The spatial extent of 4-pyrone from energy bounds alone

4-Pyrone, C₅H₄O₂, is the planar ring O–CH–CH–C(O)–CH–CH, numbered 1 to 6 in that order, with O7 on C4. The ring atoms lie on a circle in the yz plane, with z pointing from its centre to O1 and numbers increasing from +z towards +y, and outside bonds are radial. Its bonds, and their symmetric copies, are O1–C2 = 1.34, C2–C3 = 1.36, C3–C4 = 1.47, C4–O7 = 1.23 and C–H = 1.09 Å. Ĥ is the Coulomb Hamiltonian of 8 π electrons (42 more are frozen) in 7 orbitals: π₁² π₂² π₃² π₄² of Hartree–Fock (RHF) in cc-pVDZ, and the 3 virtual π combinations closest to the STO-3G space. Its rounded integrals define a finite-basis problem, not the continuum one. Energies are in mEh, with totals counted from E(RHF) = −341.382 Eh. The Fock levels are π₁ −670 (66% on O1), π₂ −529 (44% on O7), π₃ −401 (26% each on C2 and C6), π₄ −352 (27% on O7), π₅ 179 (28% on C4), π₆ 224 (26% each on C3 and C5) and π₇ 413 (34% on C4). Percentages are uncertified weights of orbitals on atoms and, below, of vectors in excitations i → a of the RHF determinant (only the largest are listed).

ψ is the lowest of 260 ¹A₁ states (in C₂v), and A is the spatial extent, Σr² over the 8 active electrons, about the centre of nuclear charge (in a₀²). Operators are projected on these states. Enclose ⟨A⟩ in ψ from the concavity of the lowest energy of Ĥ + λA, using a sharp floor under the second level and these trial states, found anew at each λ in fixed orbitals: configuration interaction truncated by excitation rank. Bounds are rounded outwards. Widths are taken from the printed bounds; other table entries, intermediate steps and diagnostics use unrounded values.

As exceptions, the worked example's bounds on ⟨A⟩, its δ, each λ* and ratios quoted in the text come from the printed numbers. The Ritz bound U is rounded up, and Temple's L down.

Shell by shell, RHF gives 2×11.798 (π₁) + 2×14.090 (π₂) + 2×11.320 (π₃) + 2×13.405 (π₄) ≈ 101.2. A's spectrum lies between A₋ = 73.9 and A₊ = 114.2. With ψ as a trial state, the lowest ¹A₁ level of Ĥ + λ(A − 101.2) obeys E₀(λ) ≤ E₀(0) + λ(⟨A⟩ − 101.2). So ⟨A⟩ is enclosed by a Ritz bound U ≥ E₀(0) and Temple's L = E − σ²/(β − E) ≤ E₀(±λ), where E and σ are a trial state's mean energy and spread. β is the second level (at λ = 0, 67% π₄ → π₅) rounded down, and is proved by an untimed Cholesky factorization after lifting the lowest state. λ is in mEh per a₀².

CISDT (134 functions) has U = −70.0. At λ = 20, L = −130.48 − 76.488²/(173 + 130.48) ≈ −149.8, so ⟨A⟩ ≥ 101.2 + (−149.8 + 70.0)/20 ≈ 97.2. At λ = −10, L = −71.93 − 64.495²/(244 + 71.93) ≈ −85.1, so ⟨A⟩ ≤ 101.2 + (−70.0 + 85.1)/10 ≈ 102.8.
λ | E | σ | β | L | ⟨A⟩
−50 | −233.5 | 53.7 | 113 | −241.9 | ≤ 104.7
−20 | −92.9 | 52.6 | 229 | −101.6 | ≤ 102.8
−10 | −71.9 | 64.5 | 244 | −85.1 | ≤ 102.8
−5 | −68.4 | 70.5 | 245 | −84.3 | ≤ 104.1
−2 | −68.8 | 73.6 | 244 | −86.1 | ≤ 109.3
0 | −70.1 | 75.5 | 242 | −88.4 | –
5 | −77.1 | 78.9 | 234 | −97.2 | ≥ 95.7
10 | −89.7 | 80.3 | 220 | −110.5 | ≥ 97.1
20 | −130.5 | 76.5 | 173 | −149.8 | ≥ 97.2
50 | −372.1 | 57.4 | −78 | −383.4 | ≥ 94.9
100 | −1196.5 | 136 | −894 | −1257.6 | ≥ 89.3

Summed over excited states, the uncertified curvature −E₀″(0) is χ = 2×1.87²/316 (67% π₄ → π₅) + 2×4.92²/496 (33% π₃ → π₆) + 2×2.49²/520 (16% π₁ → π₅) + 2×2.80²/649 (34% π₂ → π₇) + … ≈ 0.213. If the uncertainty δ = U − L(0) = 18.4 and χ stayed constant, ±λ would give a width of 2δ/λ + χλ, which is least, 5.6, at λ* = √(36.8/0.213) ≈ 13. Of the actual 5.6, rounding aside, about 57% comes from curvature, 33% from the errors of L and the rest from the error of U.

For each trial space, trying round λ in a range set by λ*, the excitation gap and A's spread, and with the width in units of 0.990, the distance from RHF's 101.224 to the uncertified true 100.234:
trial | dimension | ms each | δ | λ* | best λ tried | lower | upper | width
RHF | 1 | <0.1 | 250 | 48 | ±20 | 75 | A₊ | 40
CISD | 51 | 0.2 | 21 | 14 | ±10 | 96.3 | 103.4 | 7.2
CISDT | 134 | 0.4 | 18 | 13 | 20, −10 | 97.2 | 102.8 | 5.7
CISDTQ | 222 | 1 | 0.51 | 2.2 | ±2 | 99.74 | 100.69 | 0.96
CISDTQ5 | 253 | 2 | 0.37 | 1.9 | ±2 | 99.82 | 100.62 | 0.81

From CISDT to CISDTQ5, δ shrinks 49-fold and the width 7.0-fold. The RHF value, 101.224, is first excluded by CISDTQ, and CISDTQ5 proves that correlation in this space lowers ⟨A⟩ by 0.60 to 1.41 a₀². Of the uncertified shift, −0.990, changes of occupation (chiefly π₂ −0.043, π₃ −0.066, π₄ −0.066, π₅ +0.078 and π₆ +0.068) supply −0.371. The other −0.619 is off-diagonal, A_pq times the density matrix, with its largest terms from π₂–π₅ (2×4.20×(−0.0343) ≈ −0.29), π₄–π₅ (2×1.16×(−0.0654) ≈ −0.15) and π₂–π₇ (2×2.84×(−0.0215) ≈ −0.12).